Stacking of close-packed layers, with J₁, J₂, J₃ and J₅

An infinite stack of close-packed layers has each layer in position A, B or C, unlike the one below. Let σᵢ = +1 if the step to layer i is A→B, B→C or C→A, and −1 otherwise. The energy is the sum over i of w = −J₁σᵢ₋₁σᵢ − J₂σᵢ₋₂σᵢ − J₃σᵢ₋₃σᵢ − J₅σᵢ₋₅σᵢ. Bound the least energy per layer, E₀, over all sequences, for (J₁, J₂, J₃, J₅) = (−1, −1, 2, −2), (1, −1, −2, 1) and (−2, −2, 1, 1).

Call a layer h if its two neighbours have the same position, and c otherwise. Then σ changes sign exactly at the h layers, so the letters fix every term. A sequence is a walk v → v′ on 16 states, the last four symbols, and w(x) is the cost of appending x. For any function u, u(v′) − u(v) telescopes, so E₀ ≥ min [w + u(v′) − u(v)] over all steps. Any cycle's mean cost is an upper bound, and the best u reaches the minimum mean cycle.

For (−1, −1, 2, −2), no step is cheaper than appending h to chhc, so E₀ ≥ −1 − 1 − 2 − 2 = −6. Let fₖ(v) = min [w + fₖ₋₁(v′)], with f₀ = 0, be the least cost of k steps from v.

v | w(c) | w(h) | f₁ | f₂ | f₃ | f₄
cccc | 2 | −2 | −2 | −2 | −4 | −8
ccch | 0 | 0 | 0 | −2 | −6 | −10
cchc | 2 | −2 | −2 | −6 | −10 | −16
cchh | 0 | 0 | 0 | −6 | −6 | −12
chcc | −2 | 2 | −2 | −4 | −6 | −8
chch | 4 | −4 | −4 | −8 | −14 | −14
chhc | 6 | −6 | −6 | −6 | −12 | −16
chhh | −4 | 4 | −4 | −6 | −6 | −12
hccc | −2 | 2 | −2 | −4 | −4 | −6
hcch | 4 | −4 | −4 | −4 | −10 | −10
hchc | 6 | −6 | −6 | −10 | −14 | −20
hchh | −4 | 4 | −4 | −10 | −10 | −16
hhcc | 2 | −2 | −2 | −6 | −6 | −12
hhch | 0 | 0 | 0 | −6 | −10 | −14
hhhc | 2 | −2 | −2 | −2 | −8 | −12
hhhh | 0 | 0 | 0 | −2 | −2 | −8

Cutting the walk into free pieces of k steps gives E₀ ≥ min fₖ/k = −6, −5, −14/3, −5. Karp's algorithm finds the cycle (chchh) = 10H, which gives E₀ ≤ −4, leaving gaps of 29%, 15%, 9.8%, 15%. Gaps are relative to the full range of the energy per layer, from the minimum to the maximum mean cycle, 34/5. Take u = min [fₖ + 4k] over k = 0 to 4. Then no excess Δ = w + u(v′) − u(v) + 4 is negative:

v | u | Δ(c) | Δ(h)
cccc | 0 | 6 | 2
ccch | 0 | 4 | 4
cchc | 0 | 6 | 0
cchh | 0 | 2 | 4
chcc | 0 | 2 | 6
chch | −2 | 6 | 0
chhc | −2 | 12 | 0
chhh | 0 | 0 | 8
hccc | 0 | 2 | 6
hcch | 0 | 8 | 0
hchc | −4 | 14 | 0
hchh | −2 | 0 | 10
hhcc | 0 | 6 | 2
hhch | 0 | 0 | 2
hhhc | 0 | 6 | 2
hhhh | 0 | 4 | 4

Δ vanishes along hchh → chhc → hhch → hchc → chch → hchh, which repeats (chchh), the polytype 10H with layers ABCBABACAB, so E₀ = (J₁ + 3J₂ − 3J₃ + 5J₅)/5 = −4. No other cycle ties. A cheapest fault, …(chchh) chh (chchh)…, pays 2 on hhch → hchh. Now vary J₅ alone. As E₀ is concave, certificates at the crossings and limits (not shown) prove the whole table.

a ground state | E₀ | range
(chchh) = 10H | J₅ − 2 | J₅ ≤ −1
(chh) = 9R | (J₅ − 8)/3 | −1 ≤ J₅ ≤ 7/5
(chhhh) = 15R | (−4 − 5J₅)/5 | J₅ ≥ 7/5

For (1, −1, −2, 1), no step is cheaper than appending c to chch, so E₀ ≥ −1 − 1 − 2 − 1 = −5.

v | w(c) | w(h) | f₁ | f₂ | f₃ | f₄
cccc | 1 | −1 | −1 | −4 | −5 | −8
ccch | −3 | 3 | −3 | −4 | −7 | −12
cchc | −1 | 1 | −1 | −4 | −9 | −10
cchh | −1 | 1 | −1 | −4 | −5 | −10
chcc | 3 | −3 | −3 | −8 | −9 | −12
chch | −5 | 5 | −5 | −8 | −11 | −16
chhc | −3 | 3 | −3 | −4 | −9 | −10
chhh | 1 | −1 | −1 | −2 | −3 | −6
hccc | 3 | −3 | −3 | −6 | −7 | −10
hcch | −5 | 5 | −5 | −6 | −9 | −14
hchc | −3 | 3 | −3 | −6 | −11 | −12
hchh | 1 | −1 | −1 | −2 | −3 | −8
hhcc | 1 | −1 | −1 | −6 | −7 | −10
hhch | −3 | 3 | −3 | −6 | −9 | −14
hhhc | −1 | 1 | −1 | −2 | −7 | −8
hhhh | −1 | 1 | −1 | −2 | −3 | −8

So E₀ ≥ min fₖ/k = −5, −4, −11/3, −4. Karp's algorithm finds the cycle (cch) = 6H, which gives E₀ ≤ −3, leaving gaps of 38%, 19%, 13%, 19%. Gaps are relative to the full range, 16/3. Take u = min [fₖ + 3k] over k = 0 to 4. Then no excess Δ = w + u(v′) − u(v) + 3 is negative:

v | u | Δ(c) | Δ(h)
cccc | 0 | 4 | 2
ccch | 0 | 0 | 6
cchc | 0 | 0 | 0
cchh | 0 | 2 | 4
chcc | −2 | 8 | 0
chch | −4 | 0 | 12
chhc | 0 | 0 | 4
chhh | 0 | 4 | 2
hccc | 0 | 6 | 0
hcch | −2 | 0 | 10
hchc | −2 | 0 | 4
hchh | 0 | 4 | 2
hhcc | 0 | 4 | 0
hhch | −2 | 0 | 8
hhhc | 0 | 2 | 2
hhhh | 0 | 2 | 4

Δ vanishes along hcch → cchc → chcc → hcch, which repeats (cch), the polytype 6H with layers ABCACB, so E₀ = (J₂ + 3J₃ − J₁ − J₅)/3 = −3. Other cycles, such as (cchch) = 15R, have no excess either. In all, 6 steps on 5 states lie on such cycles. The largest eigenvalue of their adjacency matrix is the root 1.1939 of x⁵ − x² − 1, whose logarithm, 0.177, is the residual entropy per layer. Now vary J₂ alone.

a ground state | E₀ | range
(ch) = 4H | J₂ | J₂ ≤ −6
(cchch) = 15R | (3J₂ − 12)/5 | −6 ≤ J₂ ≤ −1
(cch) = 6H | (J₂ − 8)/3 | −1 ≤ J₂ ≤ 2
(c) = 3C | −J₂ | J₂ ≥ 2

For (−2, −2, 1, 1), no step is cheaper than appending h to cchc, so E₀ ≥ −2 − 2 − 1 − 1 = −6.

v | w(c) | w(h) | f₁ | f₂ | f₃ | f₄
cccc | 2 | −2 | −2 | −4 | −6 | −10
ccch | 2 | −2 | −2 | −4 | −8 | −10
cchc | 6 | −6 | −6 | −6 | −10 | −10
cchh | −2 | 2 | −2 | −6 | −8 | −8
chcc | 4 | −4 | −4 | −4 | −10 | −10
chch | 0 | 0 | 0 | −4 | −4 | −8
chhc | 4 | −4 | −4 | −6 | −6 | −10
chhh | 0 | 0 | 0 | −6 | −8 | −10
hccc | 4 | −4 | −4 | −6 | −8 | −12
hcch | 0 | 0 | 0 | −6 | −6 | −10
hchc | 4 | −4 | −4 | −4 | −8 | −8
hchh | 0 | 0 | 0 | −4 | −6 | −8
hhcc | 2 | −2 | −2 | −2 | −8 | −8
hhch | 2 | −2 | −2 | −2 | −6 | −8
hhhc | 6 | −6 | −6 | −8 | −8 | −12
hhhh | −2 | 2 | −2 | −8 | −10 | −10

So E₀ ≥ min fₖ/k = −6, −4, −10/3, −3. Karp's algorithm finds the cycle (ch) = 4H, which gives E₀ ≤ −2, leaving gaps of 83%, 42%, 28%, 21%. Gaps are relative to the full range, 24/5. Take u = min [fₖ + 2k] over k = 0 to 4. Then no excess Δ = w + u(v′) − u(v) + 2 is negative:

v | u | Δ(c) | Δ(h)
cccc | −2 | 4 | 0
ccch | −2 | 2 | 0
cchc | −4 | 8 | 0
cchh | −2 | 0 | 4
chcc | −4 | 6 | 0
chch | 0 | 0 | 2
chhc | −2 | 6 | 0
chhh | −2 | 0 | 0
hccc | −4 | 8 | 0
hcch | −2 | 0 | 2
hchc | −2 | 4 | 0
hchh | 0 | 0 | 0
hhcc | −2 | 2 | 0
hhch | 0 | 2 | 0
hhhc | −4 | 10 | 0
hhhh | −4 | 0 | 4

Δ vanishes along chch → hchc → chch, which repeats (ch), the polytype 4H with layers ABCB, so E₀ = J₂ = −2. Other cycles, such as (chh) = 9R, (chhh) = 8H and (chhhh) = 15R, have no excess either. In all, 10 steps on 8 states lie on such cycles. The largest eigenvalue of their adjacency matrix is the root 1.3247 of x³ − x − 1, whose logarithm, 0.281, is the residual entropy per layer. Now vary J₃ alone.

a ground state | E₀ | range
(cch) = 6H | (3J₃ − 1)/3 | J₃ ≤ −11/3
(cchch) = 15R | (3J₃ − 9)/5 | −11/3 ≤ J₃ ≤ −1/3
(ch) = 4H | −2 | −1/3 ≤ J₃ ≤ 1
(chh) = 9R | −1 − J₃ | J₃ ≥ 1